A moment hierarchy for spins 1 on a polyhedron of 14 triangles and 6 pentagons

All 18 sites have spin s = 1. H = Σ J Sᵢ·Sⱼ over 36 bonds:
J = 1 on the path 1–2–…–18, 1–13, 1–15, 2–11, 3–11, 3–16, 3–17, 4–11, 5–8, 6–8, 6–17, 6–18, 7–14, 8–10, 9–12, 9–13, 10–12, 13–15, 15–18, 16–18
It has 3.9×10⁸ states and 12 site symmetries. Enclose its ground-state energy E₀.

Bounds are rounded outwards (lower ones down, upper ones up). Gaps and percentages come from the printed bounds.

Luttinger–Tisza. As a matrix, J + diag(μ) ⪰ 0 for μ = 2.74 on {1,2,4,5,7,14}, 2.01 on {3,6,8,11,13,15} and 2 on {9,10,12,16,17,18}. Then H + ½Σ μSᵢ² is a sum of squares, and E₀ ≥ −½Σ μ s(s+1) = −½(6×2.74×2 + 6×2.01×2 + 6×2×2) ≥ −40.500. With s² instead, unentangled states have ⟨H⟩ ≥ −20.250.

Or split H into solvable pieces and their symmetry images, and add up the minima. S(A) sums the spins on the sites A:
  0.5 S₁·S(2,13,15) ≥ −0.5×1×(3 + 1) = −2 [6 images]
  0.25 S(1,13,15)² ≥ 0; likewise S(2,3,11)², S(3,4,11)², S(5,6,8)², S(6,7,8)² and S(13,14,15)²
  0.5 S(3,16,17)² ≥ 0; likewise S(6,17,18)², S(8,9,10)², S(9,12,13)², S(10,11,12)² and S(15,16,18)²
Pairs in several pieces get their full J: 2×0.5 = 1 on 1–2, 1–13, 3–11 (and pairs equivalent by symmetry). Subtract the squares' s(s+1) terms, 13.5×2 = 27. So E₀ ≥ −6×2 − 27 = −39. Luttinger–Tisza's optimum would make 0.5 S₁·S(2,13,15) ≈ −2.73, below its minimum.

Singlets on 1–13, 2–11, 3–17, 4–5, 6–18, 7–14, 8–10, 9–12, 15–16 give E₀ ≤ −9×2 = −18.

Matrix-product states of spin 0 keeping 10, 30, 100 and 300 multiplets (12 s) certify E₀ ≤ −26.756, −27.538, −27.754 and −27.774. From below, minimize ⟨H⟩ over moments that obey ⟨O†O⟩ ≥ 0 for O in a growing span of operators, and two commutator conditions that any ground state meets. Quadratics are Sᵢ·Sⱼ, Sᵢ×Sⱼ and the symmetric traceless tensors SᵢᵃSⱼᵇ (also with i = j). Gaps are relative to the best trial energy, −27.774:
  the identity and the 18 spins, which is Luttinger–Tisza with the best μ (20 moments, <0.1 s): E₀ ≥ −40.393, gap 45%
  + quadratics on the 36 bonds (255 moments, 0.1 s): E₀ ≥ −29.742, gap 7.1%
  + quadratics on 99 pairs within distance 2 (938 moments, 1 s): E₀ ≥ −29.362, gap 5.7%
  + quadratics on all 153 pairs (1096 moments, 4 s): E₀ ≥ −29.180, gap 5.1%
  + ⟨[H, Sᵢ·Sⱼ×Sₖ]⟩ = 0 (1096 moments, 4 s): E₀ ≥ −29.137, gap 4.9%
  + ⟨[O†, [H, O]]⟩ ≥ 0 (1096 moments, 11 s): E₀ ≥ −28.889, gap 4.0%
So −1.6050 ≤ E₀/18 ≤ −1.5430. Entanglement gains at least −20.25 + 27.774 = 7.524, and the enclosure's width, 1.115, is 15% of that.

The quadratics gain 11.213 in reaching −29.180. That bound falls to −30.250 (10% of the gain lost) without Sᵢ·Sⱼ, falls to −34.818 (50% of the gain lost) without Sᵢ×Sⱼ and falls to −29.247 (under 1% of the gain lost) without the tensors.

Uncertified mean ⟨Sᵢ·Sⱼ⟩ in the last relaxation (trial state in brackets), for 69 of the 153 pairs:
  distance 1: −1.255 (−1.139) on 3 pairs like 1–2, −1.070 (−1.131) on 12 pairs like 1–13, 0.395 (0.638) on 3 pairs like 3–11, −0.794 (−0.707) on 12 pairs like 3–16, −0.656 (−0.704) on 6 pairs like 9–10
  distance 2: 0.553 (0.556) on 12 pairs like 1–3, 0.542 (0.532) on 12 pairs like 1–9
  distance 3: −0.443 (−0.427) on 6 pairs like 1–4
  distance 4: 0.052 (0.023) on 3 pairs like 1–5
The pieces' gap of 40% arises as the trial state's unrounded correlations give 0.5 S₁·S(2,13,15) ≈ −1.70 against −2, 0.25 S(1,13,15)² ≈ 0.69 against 0 and 0.5 S(3,16,17)² ≈ 0.88 against 0.

With ⟨H⟩ at most the trial energy, quadratics and commutators certify that in any ground state ⟨Sᵢ·Sⱼ⟩, averaged over the 3 pairs like 3–11, is in [−0.786, 0.938], which leaves its sign open. Likewise S(S+1) ≤ 7.5, so the total spin is at most 2.